Weighted cluster bounds for the Hubbard model on a two-dimensional net with four-rings, hexagons and three sites per cell at n = 1

Spin-½ electrons move on an infinite two-dimensional lattice with sites A, B and C in each cell. Each cell's bonds, with the far end's cell offset in brackets, are of three types:
  α: A–C, C–A(1,0)
  β: B–C, B–C(1,0)
  γ: B–C(0,1)
Coordination numbers are 2 for A, 3 for B, and 5 for C.

  H = −Σ_bonds t T_ij + Σ_sites (U/2) q_i²,

with T_ij = Σ_σ (c†_iσ c_jσ + h.c.) and q_i = n_i − 1. Here t = 1 and U = 12. There is n = 1 electron per site, and e is the ground-state energy per site. How well do clusters of 2 to 8 sites, and stars, bound e from below?

Bounds are rounded outwards (lower ones down, upper ones up), and levels are rounded down unless marked “about”. Unless stated otherwise, gaps and percentages come from the printed numbers.

Single bonds. Sharing each site's terms equally among its bonds writes H as a sum of two-site operators h.
  α, 2 per cell (1 = A, 2 = C): h = −T_12 + 3 q_1² + 1.2 q_2². With N = 0 to 4 electrons the lowest levels are 4.2, 2.1 − 0.1√181 ≥ 0.7546, −0.8, 2.1 − 0.1√181 ≥ 0.7546 and 4.2.
  β, 2 per cell (1 = B, 2 = C): h = −T_12 + 2 q_1² + 1.2 q_2². The levels are 3.2, 1.6 − 0.2√29 ≥ 0.5229, 1.6 − 0.4√41 ≥ −0.9613, 1.6 − 0.2√29 ≥ 0.5229 and 3.2.
  γ, 1 per cell (1 = B, 2 = C): the same h as β.
The minima add, so e ≥ [2 × (−0.8) + 2 × (−0.9613) − 0.9613]/3 ≥ −1.4947.

Stars. Give each site its own terms and half of each of its bonds. Its neighbours then enter through a single orbital 2, with hopping ½√(Σt²).
  A: Σt² = 2 × 1², so h = −√0.5 T_12 + 6 q_1², with lowest levels 6, 3 − 0.5√38 ≥ −0.0823, 3 − √11 ≥ −0.3167, 3 − 0.5√38 ≥ −0.0823 and 6 for N = 0 to 4.
  B: Σt² = 3 × 1², so h = −√0.75 T_12 + 6 q_1², with lowest levels 6, 3 − 0.5√39 ≥ −0.1225, 3 − 2√3 ≥ −0.4642, 3 − 0.5√39 ≥ −0.1225 and 6 for N = 0 to 4.
  C: Σt² = 5 × 1², so h = −√1.25 T_12 + 6 q_1², with lowest levels 6, 3 − 0.5√41 ≥ −0.2016, 3 − √14 ≥ −0.7417, 3 − 0.5√41 ≥ −0.2016 and 6 for N = 0 to 4.
So e ≥ [−0.3167 − 0.4642 − 0.7417]/3 ≥ −0.5076.

Upper bounds come from trial states. Uncorrelated sites, filled at random so as to minimize just the on-site terms, have energy 0. A Hartree–Fock state (local spins up to 0.49, a net spin of 0.17 per site) gives e ≤ −0.2710. Separate strips holding 9/10 of the bonds, in matrix-product states of bond dimension 120, give e ≤ −0.2857. A gap is the distance from a lower bound to −0.2857, relative to the energy 0.2857 gained over the uncorrelated sites.

Anderson's clusters. Averaging a ground state over the lattice's symmetries keeps its energy and gives equivalent terms equal means. So if a cluster operator h has the same total coefficient, for each type of term, as one cell of H, then 3e = ⟨h⟩, which is at least the lowest level λ of h over all sectors of particle number and Sᶻ. Particle–hole symmetry makes a chemical potential unnecessary. A cluster's means refer to the lowest state of h, or to a mixture if there are several. Several clusters (I, II, …) may share h, and then their λ add. In equal sharing, each of them counts once for every symmetric copy that it has per cell. The table gives the lower bound on e when each total is shared equally, and when the shares are optimized. Sites are named by position, so B10 is site B of cell (1,0).
row | sites | shape | bonds | largest sector | equal weights | optimized | gap | seconds
(a) | B00 C00 A10; B00 A01 C01 | path; path | 1α 1β; 1α 1γ | 9 | −1.0302 | −0.9725 | 240% | <0.1
(b) | B00 C00 C01; C00 A10 C10 | path; path | 1β 1γ; 2α | 9 | −0.8905 | −0.8219 | 188% | 0.1
(c) | B00 B01 C01 A11 | star | 1α 1β 1γ | 36 | −0.7455 | −0.6920 | 142% | <0.1
(d) | B00 C00 C01 A10 | path | 1α 1β 1γ | 36 | −0.8665 | −0.7777 | 172% | <0.1
(e) | B00 C00 C01 A10 C10 | 4-ring, one dangling site | 2α 2β 1γ | 100 | −0.5301 | −0.5276 | 85% | <0.1
(f) | B00 B01 C01 B10 A11 C11 | 4-ring, two dangling sites | 2α 2β 2γ | 400 | −0.5624 | −0.4938 | 73% | 0.2
(g) | A00 B00 C00 C01 A10 C10 | 4-ring, two dangling sites | 3α 2β 1γ | 400 | −0.5486 | −0.4952 | 73% | 0.3
(h) | B00 B01 C01 B10 C10 A11 C11 | 4-ring, two 6-rings | 2α 4β 2γ | 1225 | −0.5204 | −0.4851 | 70% | 0.9
(i) | B01 C01 B10 A11 B11 C11 A21 | 4-ring, three dangling sites | 3α 3β 1γ | 1225 | −0.5420 | −0.4091 | 43% | 2
(j) | B01 C01 B10 A11 B11 C11 A21 C21 | two 4-rings, one dangling site | 4α 4β 1γ | 4900 | −0.5773 | −0.3956 | 38% | 10
With equal weights (f), (g), (i) and (j) each lose to some smaller cluster. Optimized, (f) with 6 sites beats every equal-weight row. At equal size, optimized (i) beats (h) despite having fewer bonds.

Number the sites as listed, from 1. Row (a) has bonds α 23, β 12 in I and α 23, γ 13 in II. Its optimized weights round to
  h on I = −1.33 T_23 − 2 T_12 + 4 q_3² + 4 q_1² + 4 q_2².
  h on II = −0.67 T_23 − T_13 + 2 q_2² + 2 q_1² + 2 q_3².
With 0, 1, 2, … electrons the lowest levels are about 12.00, 5.60, 0.78, −1.943, 0.78, 5.60, 12.00 on I; 6.00, 2.80, 0.38, −0.974, 0.38, 2.80, 6.00 on II. The proved minima give e ≥ [−1.9432 − 0.9743]/3 = −0.9725.

Row (e) has bonds α 24 45, β 12 15, γ 13. Its optimized weights round to
  h = −2(T_24 + T_45)/2 − 2(T_12 + T_15)/2 − T_13 + 6 q_4² + 6 q_1² + 4.79(q_2² + q_5²)/2 + 1.21 q_3².
The levels are about 18.00, 11.03, 4.73, 1.79, −0.35, −1.583, −0.35, 1.79, 4.73, 11.03, 18.00. The proved minimum gives e ≥ −1.5828/3 = −0.5276.

Row (f) has bonds α 35 56, β 23 26, γ 13 46. Its optimized weights round to
  h = −2(T_35 + T_56)/2 − 2(T_23 + T_26)/2 − (T_13 + T_46)/2 + 6 q_5² + 0.37(q_1² + q_4²)/2 + 5.63 q_2² + 6(q_3² + q_6²)/2.
The levels are about 18.00, 11.11, 5.01, 1.69, −1.02, −1.27, −1.481, −1.27, −1.02, 1.69, 5.01, 11.11, 18.00. The proved minimum gives e ≥ −1.4814/3 = −0.4938.

Row (i) has bonds α 24 46 67, β 12 16 56, γ 36. In its certificate, h is the sum over rows of the coefficient times the average of the operators.
operators | equal share | mean at equal shares (uncertified) | optimized coefficient, rounded
T_ij on α bonds, total −2:
  T_24 | 1/3 | 0.54 | −0.41
  T_46 | 1/3 | 0.35 | −1.04
  T_67 | 1/3 | 0.40 | −0.55
T_ij on β bonds, total −2:
  T_12 | 1/3 | 0.71 | −0.34
  T_16 | 1/3 | 0.41 | −1.02
  T_56 | 1/3 | 0.50 | −0.64
q_i² on A, total 6:
  q_4² | 1/2 | 0.05 | 5.49
  q_7² | 1/2 | 0.02 | 0.51
q_i² on B, total 6:
  q_1² | 1/3 | 0.07 | 3.57
  q_3² | 1/3 | 0.10 | 2.05
  q_5² | 1/3 | 0.04 | 0.38
q_i² on C, total 6:
  q_2² | 1/2 | 0.07 | −0.1
  q_6² | 1/2 | 0.17 | 6.1
The terms that leave no choice add −T_36.
The levels are about 18.00, 10.71, 5.27, 1.77, −0.27, −0.83, −1.224, −1.227, −1.224, −0.83, −0.27, 1.77, 5.27, 10.71, 18.00. The proved minimum gives e ≥ −1.2273/3 = −0.4091. Equal weights let ⟨T_12⟩ exceed ⟨T_16⟩ by 0.30, and the optimum brings both to about 0.48.

Reweighting (i) gains 0.1329, or 52% of its gap at equal weights. By the unrounded bounds of separate runs, reweighting only q_i² gives 52% of that gain and only T_ij gives 8%.

The gap 0.1234 of (i) splits among the terms of H by the difference of their uncertified means:
term | coefficient per site | mean in the bound | in the best trial state | part of the gap
T_ij on α bonds | −2/3 | 0.3863 | 0.3735 | 0.0085
T_ij on β bonds | −2/3 | 0.4841 | 0.3624 | 0.0811
T_ij on γ bonds | −1/3 | 0.6517 | 0.1761 | 0.1585
q_i² on A | 2 | 0.0328 | 0.0306 | −0.0044
q_i² on B | 2 | 0.0511 | 0.0368 | −0.0286
q_i² on C | 2 | 0.1103 | 0.0643 | −0.0920
These approximate parts add up to 0.1231.

Result: −0.3956 ≤ e ≤ −0.2857, a gap of 38%. The lower bound comes from row (j), by a separate certificate that is not shown. The best mean-field energy found, −0.2710, is too high by 0.0147 to 0.1246.